N-representability conditions along a potential curve: starting from 4 electrons in 5 orbitals of methylborane

We compare three geometries.
A. Methylborane (CH₅B, SMILES CB). Bond lengths in Å: C–B 1.57; C–H5 1.09.
B. Methylborane, with its C–H5 bond stretched from 1.09 to 1.75 Å. Bond lengths in Å: C–B 1.56.
C. Methylborane, with its C–H5 bond stretched from 1.09 to 2.55 Å. Bond lengths in Å: C–B 1.56.

We keep 4 electrons in 5 localized RHF/cc-pVDZ orbitals, and freeze the other 12. Filled in the mean field: 1 = σ(C–B), 2 = σ(C–H5). Empty: 3 = p(B), 4 = σ*(C–H5), 5 = σ*(C–B).

H = Σ h_pq E_pq + ½ Σ (pq|rs)(E_pq E_rs − δ_qr E_ps), where E_pq = a_p†a_q + b_p†b_q, and a and b annihilate up and down electrons. Our bounds are for this finite model, defined by these rounded integrals, with h_pq = h_qp, (pq|rs) = (qp|rs) = (rs|pq) and all others zero. Repulsion integrals under 15 were replaced by their mean field. All energies are in millihartree. H leaves out the nuclear repulsion and the frozen electrons' energy, which change with the geometry, so only the gaps can be compared between geometries. Each integral is given at A/B/C.
h11 = −2108/−2030/−1955, h22 = −2126/−1588/−1273, h33 = −1136/−1093/−1053, h44 = −1281/−1370/−1313, h55 = −1149/−1052/−975, h12 = −147/−76/−27, h14 = −52/−45/0, h15 = −237/−181/−147, h23 = 31/27/25, h24 = −175/−198/−211, h25 = −46/−37/−36, h34 = −36/−37/−7, h35 = 10/9/9, h45 = −33/−43/−56
(11|11) = 667/678/681, (11|22) = 409/345/290, (11|33) = 409/407/403, (11|44) = 422/399/392, (11|55) = 578/581/581, (22|22) = 683/491/391, (22|33) = 252/227/202, (22|44) = 629/492/398, (22|55) = 390/320/266, (33|33) = 482/481/478, (33|44) = 252/242/237, (33|55) = 416/418/419, (44|44) = 632/538/472, (44|55) = 403/372/358, (55|55) = 550/549/547
(12|12) = 19/18/16, (13|13) = 24/22/21, (14|14) = 21/24/27, (15|15) = 127/127/127, (24|24) = 152/155/157, (25|25) = 16/0/0, (35|35) = 32/33/33, (45|45) = 19/19/19
(11|12) = 16/0/0, (11|15) = 46/54/59, (11|24) = 96/118/134, (11|25) = 23/18/18, (11|34) = 0/0/−17, (22|12) = 24/24/15, (22|14) = 26/22/0, (22|15) = 95/64/44, (22|23) = −31/−27/−25, (22|24) = 0/−19/−38, (33|12) = 0/0/−15, (33|15) = −71/−69/−68, (33|23) = 0/21/29, (33|24) = 34/46/55, (33|25) = 15/17/18, (44|12) = 16/19/0, (44|14) = 17/19/0, (44|15) = 106/93/88, (44|23) = −28/−27/−22, (44|24) = 0/15/38, (55|15) = 30/29/26, (55|23) = 0/0/16, (55|24) = 93/108/118, (55|25) = 17/15/17, (55|34) = 0/0/−18
(12|14) = 17/20/20, (12|45) = 15/0/0, (13|35) = −26/−25/−24, (14|45) = 18/18/20, (15|24) = 42/45/45, (24|34) = 0/−18/−23, (25|45) = 15/0/0

We want one set of conditions that bounds the energy E of the lowest singlet well at all three geometries. Which are needed where? The variational 2-RDM (two-electron reduced density matrix) lower bound, or bootstrap, is a semidefinite program. Its unknowns are the one- and two-body moments (expectation values), and it minimizes ⟨H⟩ under conditions that the true state meets. The moments that it finds, the minimizer, need not be those of any state. They can be taken real, and averaged over spin rotations. We start with the sum rules ⟨N⟩ = 4, ⟨E_pq N⟩ = 4⟨E_pq⟩ and ⟨S²⟩ = 0, and with ⟨O†O⟩ ≥ 0 for every O that removes two electrons (the P condition), adds two (Q) or moves one (G). At each step we try further conditions, going on to larger ones, up to a limit, if none gains much. We shortlist them by their results, and from that list keep the cheapest that lowers the largest gap at least nine tenths as much as the best.

For orbital 1, say, α1 = a1†a1, β1 = b1†b1, α1′ = 1 − α1, n1 = E11, m1 = 2 − n1, S1 is its spin, and z1 and d1 project on zero and double occupation. Numbers are computed in floating point unless they are called proved. Proved bounds are rounded outwards. Unproved energies and gains can be off by 1 in their last digit, as we round them so that they add up. Working uses the printed numbers, an expectation value given without working uses the unrounded moments, and a 0 may be a small number rounded.

The upper bounds come from trial states. Their main configurations are given as the number of electrons in each orbital, with their weights rounded down.
At A, the lowest singlet eigenvector is at −5546.438, with 22000 98.5%, 20020 0.76%, 02002 0.50%, 11011 0.14%, 02200 0.03%.
At B, the lowest singlet eigenvector is at −4769.680, with 22000 94.8%, 20020 4.3%, 02002 0.45%, 11011 0.18%, 21010 0.05%, 00022 0.02%.
At C, the lowest singlet eigenvector is at −4329.883, with 22000 85.2%, 20020 12.5%, 21010 1.0%, 02002 0.41%, 11011 0.15%, 20110 0.12%.

Step 1. P, Q and G leave gaps of 0.598, 0.859 and 1.214.

We look at A. We show a few of the moments, rounded, in units of 10⁻⁴. We mostly pick ones that differ a lot from the trial state's, or that a test below depends on.
moment | meaning | trial state | minimizer
m1m2 | holes in σ(C–B) times holes in σ(C–H5) | 17 | 47
m1n4 | holes in σ(C–B) times electrons in σ*(C–H5) | 20 | 47
m2n3 | holes in σ(C–H5) times electrons in p(B) | 1 | 15
m2n4 | holes in σ(C–H5) times electrons in σ*(C–H5) | 325 | 337
E21² | a pair from σ(C–B) to σ(C–H5) | 25 | 56
E41² | a pair from σ(C–B) to σ*(C–H5) | −173 | −364
E52² | a pair from σ(C–H5) to σ*(C–B) | −130 | −342
Against the trial state, the minimizer changes the terms of H that move no electrons by +0.68. Among the others, it saves most on moving a pair from σ(C–B) to σ*(C–H5) (−0.40), then a pair from σ(C–H5) to σ*(C–B) (−0.34), then two electrons from σ(C–B) and σ(C–H5) to σ*(C–H5) and σ*(C–B) (−0.32).
With K = n3 + n4 + n5 electrons excited, ⟨K(K − 1)⟩/⟨K⟩ would be 1 for double excitations alone. It is 1.02 in the trial state and 1.22 in the minimizer, whose excitations come in larger bunches.

To find the numbered tests, we scan thousands of simple inequalities at the minimizer, and pick a few that it breaks, favouring short ones with a large estimated gain.

Erdahl's T1 condition is ⟨O†O + OO†⟩ ≥ 0 for any sum O of products of three annihilators. The three-body terms cancel.
(1) This tests the amplitude for moving a pair from σ(C–B) to σ(C–H5) with the T1 operators u = a2b2a4 and v = a1b1a4, writing (u,v) for ⟨u†v + vu†⟩.
(u,u) = ⟨α2β2α4 + α2′β2′α4′⟩ = ⟨½ n4 + z2 − ½ m2n4⟩ = ½(175) + 81 − ½(337) = 0
(v,v) = ⟨α1β1α4 + α1′β1′α4′⟩ = ⟨½ n4 + z1 − ½ m1n4⟩ = ½(175) + 59 − ½(47) = 123
(u,v) = ⟨a2†b2†b1a1⟩ = ⟨½ E21²⟩ = ½(56) = 28
For O = 6u − v, (O,O) = 36(0) + 123 − 12(28) = −213, which is impossible. The trial state gives 28.9.

We look at B.
moment | meaning | trial state | minimizer
m1m2 | holes in σ(C–B) times holes in σ(C–H5) | 33 | 174
m1n4 | holes in σ(C–B) times electrons in σ*(C–H5) | 41 | 177
m2n4 | holes in σ(C–H5) times electrons in σ*(C–H5) | 1781 | 1805
E21² | a pair from σ(C–B) to σ(C–H5) | 47 | 82
E41E52 | electrons from σ(C–B) to σ*(C–H5) and from σ(C–H5) to σ*(C–B) | 454 | 631
Against the trial state, the minimizer changes the terms of H that move no electrons by +1.13. Among the others, it saves most on moving two electrons from σ(C–B) and σ(C–H5) to σ*(C–H5) and σ*(C–B) (−0.88), then a pair from σ(C–B) to σ*(C–H5) (−0.65).
⟨K(K − 1)⟩/⟨K⟩ is 1.29, against 1.02 in the trial state.

(2) This tests the amplitude for moving a pair from σ(C–B) to σ(C–H5) with the T1 operators u = a2b2a4, v = a1b1a4 and w = a2b2a3.
(u,u) = ⟨α2β2α4 + α2′β2′α4′⟩ = ⟨½ n4 + z2 − ½ m2n4⟩ = ½(914) + 446 − ½(1805) = 0.5
(v,v) = ⟨α1β1α4 + α1′β1′α4′⟩ = ⟨½ n4 + z1 − ½ m1n4⟩ = ½(914) + 60 − ½(177) = 428.5
(w,w) = ⟨α2β2α3 + α2′β2′α3′⟩ = ⟨½ n3 + z2 − ½ m2n3⟩ = ½(12) + 446 − ½(19) = 442.5
(u,v) = ⟨a2†b2†b1a1⟩ = ⟨½ E21²⟩ = ½(82) = 41
(u,w) = ⟨a4†a3 − a4†a3α2′ − a4†a3β2′⟩ = ⟨½ E43 − ½ E43m2⟩ = ½(42) − ½(83) = −20.5
(v,w) = 0
For O = 15u − v + w, (O,O) = 225(0.5) + 428.5 + 442.5 − 30(41) + 30(−20.5) − 2(0) = −861.5, which is impossible. The trial state gives 314.

We look at C.
moment | meaning | trial state | minimizer
m1m2 | holes in σ(C–B) times holes in σ(C–H5) | 62 | 166
m1n4 | holes in σ(C–B) times electrons in σ*(C–H5) | 71 | 168
E41² | a pair from σ(C–B) to σ*(C–H5) | −215 | −466
E41E12 | electrons from σ(C–B) to σ*(C–H5) and from σ(C–H5) to σ(C–B) | 2 | −38
E41E52 | electrons from σ(C–B) to σ*(C–H5) and from σ(C–H5) to σ*(C–B) | 333 | 107
Against the trial state, the minimizer changes the terms of H that move no electrons by +1.37. Among the others, it saves most on moving two electrons from σ(C–B) and σ(C–H5) to σ*(C–H5) and σ*(C–B) (−1.19), then a pair from σ(C–B) to σ*(C–H5) (−0.68), then an electron from σ(C–B) to σ*(C–B) (−0.51).

(3) This tests the amplitude for moving an electron from σ(C–H5) to σ*(C–H5) with the T1 operators u = a1b4a5, v = b1a2a5 and w = a1b1a4.
(u,u) = ⟨α1β4α5 + α1′β4′α5′⟩ = ⟨½ m1 − ¼ m1n4 − ¼ m1n5 + ¼ n4n5 − ⅓ S1·S4 + ⅓ S1·S5 − ⅓ S4·S5⟩ = 4
(v,v) = ⟨β1α2α5 + β1′α2′α5′⟩ = ⟨½ n5 + ¼ m1m2 − ¼ m1n5 − ¼ m2n5 − ⅓ S1·S2 − ⅓ S1·S5 + ⅓ S2·S5⟩ = 21
(w,w) = ⟨α1β1α4 + α1′β1′α4′⟩ = ⟨½ n4 + z1 − ½ m1n4⟩ = 1325
(u,v) = ⟨−a1†b4†b1a2⟩ = ⟨⅙ E42m1 − ⅓ E41E12⟩ = 15
(u,w) = ⟨a5†b4†b1a4⟩ = ⟨⅙ E51n4 + ⅓ E41E54⟩ = −13
(v,w) = ⟨−a2†a5†a4a1⟩ = ⟨−⅙ E21E54 + ⅙ E51E24⟩ = 117
For O = 12u − 10v + w, (O,O) = 144(4) + 100(21) + 1325 − 240(15) + 24(−13) − 20(117) = −2251, which is impossible. The trial state gives 2102. Mixing in 2251/4353 ≈ 52% of the trial state would repair it, so alone it can close at most that much of the gap.

T2 is like T1, but for products of a creator followed by two annihilators. Braces limit O to some orbitals. Three sets in braces give the orbitals for each of O's three factors. Doublet or quartet limits O to that spin.
A condition's cost is its number of Lagrange multipliers: one for an equation or inequality, and r(r + 1)/2 for each spin block with r rows, which makes 1000 for P, Q and G. Its gain is the rise in the bound when we add it and solve again.
To search for good orbitals for a type of condition, we estimate the gains of many choices at one geometry, solve with up to three of the most promising, and list the best at that geometry. Other candidates may just take the orbitals of a numbered test. In all we solve with 21 conditions, and list 11.
condition | cost | gain at A | gain at B | gain at C | largest gap
(3) alone | 1 | 0.000 | 0.039 | 0.069 | 1.145
(1) with any coefficients | 3 | 0.195 | 0.025 | 0.000 | 1.214
(3) with any coefficients | 6 | 0.000 | 0.042 | 0.073 | 1.141
T1 on {1,2,4} | 37 | 0.206 | 0.135 | 0.089 | 1.125
T1 on {1,2}{1,2}{3,4} | 39 | 0.204 | 0.053 | 0.014 | 1.200
T2 on {1,2} | 39 | 0.000 | 0.000 | 0.000 | 1.214
quartet T1 | 55 | 0.000 | 0.000 | 0.000 | 1.214
(1) for every choice of orbitals | 60 | 0.212 | 0.002 | 0.000 | 1.214
doublet T2 on {1,4,5}†{2}{2,4,5} | 120 | 0.289 | 0.177 | 0.205 | 1.009
doublet T2 on {1,5}†{1,5}{2,4} | 136 | 0.190 | 0.222 | 0.178 | 1.036
T2 on {1,5}†{1,5}{2,4} | 172 | 0.234 | 0.330 | 0.274 | 0.940
We keep T2 on {1,5}†{1,5}{2,4}, and the gaps become 0.364, 0.529 and 0.940.

Step 2. The largest gap is at C.
moment | meaning | trial state | minimizer
m1m2 | holes in σ(C–B) times holes in σ(C–H5) | 62 | 162
m1n4 | holes in σ(C–B) times electrons in σ*(C–H5) | 71 | 161
m2n4 | holes in σ(C–H5) times electrons in σ*(C–H5) | 5254 | 5289
E51 | an electron from σ(C–B) to σ*(C–B) | −336 | −340
E41E52 | electrons from σ(C–B) to σ*(C–H5) and from σ(C–H5) to σ*(C–B) | 333 | 127

(4) This tests the amplitude for moving a pair from σ(C–B) to σ*(C–H5) with the T1 operators u = a2a4b4, v = a1a4b5 and w = a1b1a2.
(u,u) = ⟨α2α4β4 + α2′α4′β4′⟩ = ⟨½ m2 + d4 − ½ m2n4⟩ = 6
(v,v) = ⟨α1α4β5 + α1′α4′β5′⟩ = ⟨½ m1 − ¼ m1n4 − ¼ m1n5 + ¼ n4n5 + ⅓ S1·S4 − ⅓ S1·S5 − ⅓ S4·S5⟩ = 22
(w,w) = ⟨α1β1α2 + α1′β1′α2′⟩ = ⟨1 − m1 − ½ m2 + z1 + ½ m1m2⟩ = 8622
(u,v) = ⟨a1†b5†b4a2⟩ = ⟨⅓ E12E54 + ⅙ E52E14⟩ = 7
(u,w) = ⟨a4†b4†b1a1⟩ = ⟨½ E41²⟩ = −175
(v,w) = ⟨−a4†b5†b1a2⟩ = ⟨−⅙ E41E52 − ⅓ E51E42⟩ = 249
For O = 20u − 13v + w, (O,O) = 400(6) + 169(22) + 8622 − 520(7) + 40(−175) − 26(249) = −2374, which is impossible. The trial state gives 4256. So alone it can close at most 2374/6630 ≈ 36% of the gap.

T2′ extends T2 by letting each of its two squares add its own single annihilators, on any of the same orbitals, to O. We can ask that a few orbitals have a positive reduced density matrix, with only the electron numbers and spins that the other orbitals can complete. Its higher moments are new unknowns, shared with any other condition on those orbitals.
We solve with 25 conditions, and list 11.
condition | cost | gain at A | gain at B | gain at C | largest gap
(4) alone | 1 | 0.000 | 0.000 | 0.013 | 0.927
(4) with any coefficients | 6 | 0.009 | 0.001 | 0.019 | 0.921
doublet T2 on {1,5}†{2,4}{2,4} | 36 | 0.037 | 0.089 | 0.045 | 0.895
T1 on {1,2,4} | 37 | 0.156 | 0.028 | 0.016 | 0.924
T2 on {2,4} | 39 | 0.011 | 0.000 | 0.000 | 0.940
T2 on {1,2} | 39 | 0.000 | 0.000 | 0.000 | 0.940
quartet T1 | 55 | 0.000 | 0.000 | 0.000 | 0.940
T2′ on {1,2} | 81 | 0.000 | 0.000 | 0.000 | 0.940
density matrix of {1,4,5} | 91 | 0.056 | 0.042 | 0.202 | 0.738
T1 on {1,2,4,5} | 220 | 0.219 | 0.208 | 0.312 | 0.628
T2 on {1,2,3,4,5}†{2}{2,3,4} | 380 | 0.060 | 0.049 | 0.097 | 0.843
We keep T1 on {1,2,4,5}, and the gaps become 0.145, 0.321 and 0.628.

Step 3. The largest gap is at C.
moment | meaning | trial state | minimizer
n3 | electrons in p(B) | 20 | 38
m1m2 | holes in σ(C–B) times holes in σ(C–H5) | 62 | 96
m1n3 | holes in σ(C–B) times electrons in p(B) | 11 | 39
E51 | an electron from σ(C–B) to σ*(C–B) | −336 | −341
E41E52 | electrons from σ(C–B) to σ*(C–H5) and from σ(C–H5) to σ*(C–B) | 333 | 238

We solve with 18 conditions, and list 8.
condition | cost | gain at A | gain at B | gain at C | largest gap
quartet T1 | 55 | 0.000 | 0.000 | 0.000 | 0.628
T2′ on {1,2} | 81 | 0.000 | 0.000 | 0.000 | 0.628
T2 on {2,3,4}†{2,3}{3,4} | 276 | 0.025 | 0.044 | 0.046 | 0.582
density matrices of {1,2,4}, {1,2,5}, {1,4,5} and {2,3,4} | 364 | 0.076 | 0.121 | 0.242 | 0.386
T2 on {1,2,3,4}†{4}{2,3,5} | 378 | 0.021 | 0.027 | 0.048 | 0.580
doublet T2 on {1,5}†{1,2,4}{2,3,4} | 406 | 0.000 | 0.042 | 0.121 | 0.507
all of T1 | 875 | 0.085 | 0.180 | 0.423 | 0.205
T2 on {1,2,4}†{1,4,5}{2,4,5} | 1074 | 0.038 | 0.041 | 0.127 | 0.501
We keep all of T1, and the gaps become 0.060, 0.141 and 0.205.

Step 4. The largest gap is at C. The unit is now 10⁻⁵.
moment | meaning | trial state | minimizer
n3 | electrons in p(B) | 201 | 253
m1n3 | holes in σ(C–B) times electrons in p(B) | 112 | 186
S2·S3 | spin correlation of σ(C–H5) and p(B) | −14 | −30
E51 | an electron from σ(C–B) to σ*(C–B) | −3356 | −3385
E41E52 | electrons from σ(C–B) to σ*(C–H5) and from σ(C–H5) to σ*(C–B) | 3333 | 3015

We solve with 10 conditions, and list 5.
condition | cost | gain at A | gain at B | gain at C | largest gap
quartet T1 | 55 | 0.000 | 0.000 | 0.000 | 0.205
T2 on {1,2,4}†{2,4}{2,4,5} | 345 | 0.000 | 0.002 | 0.011 | 0.194
T2 on {2,3,4} | 423 | 0.001 | 0.004 | 0.002 | 0.203
T2′ on {2,3,4} | 606 | 0.001 | 0.004 | 0.002 | 0.203
T2 on {1,2,4,5}†{1,2,4}{2,4,5} | 1896 | 0.011 | 0.031 | 0.076 | 0.129
We keep T2 on {1,2,4,5}†{1,2,4}{2,4,5}, and the gaps become 0.049, 0.110 and 0.129.

The non-parallelity error, the largest gap less the smallest, has gone from 0.616 to 0.080. For comparison, P, Q and G would leave 0.078, 0.145 and 0.205 with all of T1 at a cost of 875, or 0.003, 0.003 and 0.003 with all of T2′ at a cost of 10455.

For the conditions that we kept, the Lagrange multipliers write H as a constant plus terms with nonnegative expectation values (a sum-of-squares certificate, too long to print). Rounding them and the trial states, checking in exact arithmetic and rounding the result outwards proves −5546.487 ≤ E(A) ≤ −5546.437, −4769.791 ≤ E(B) ≤ −4769.679 and −4330.013 ≤ E(C) ≤ −4329.883.
Evaluating the certificate in the trial state shows where the remaining gap at C is, rounded so as to add up: 0.012 in P, 0.057 in G, 0.038 in all of T1 and 0.022 in T2 on {1,2,4,5}†{1,2,4}{2,4,5}. The other conditions have under 0.001 each.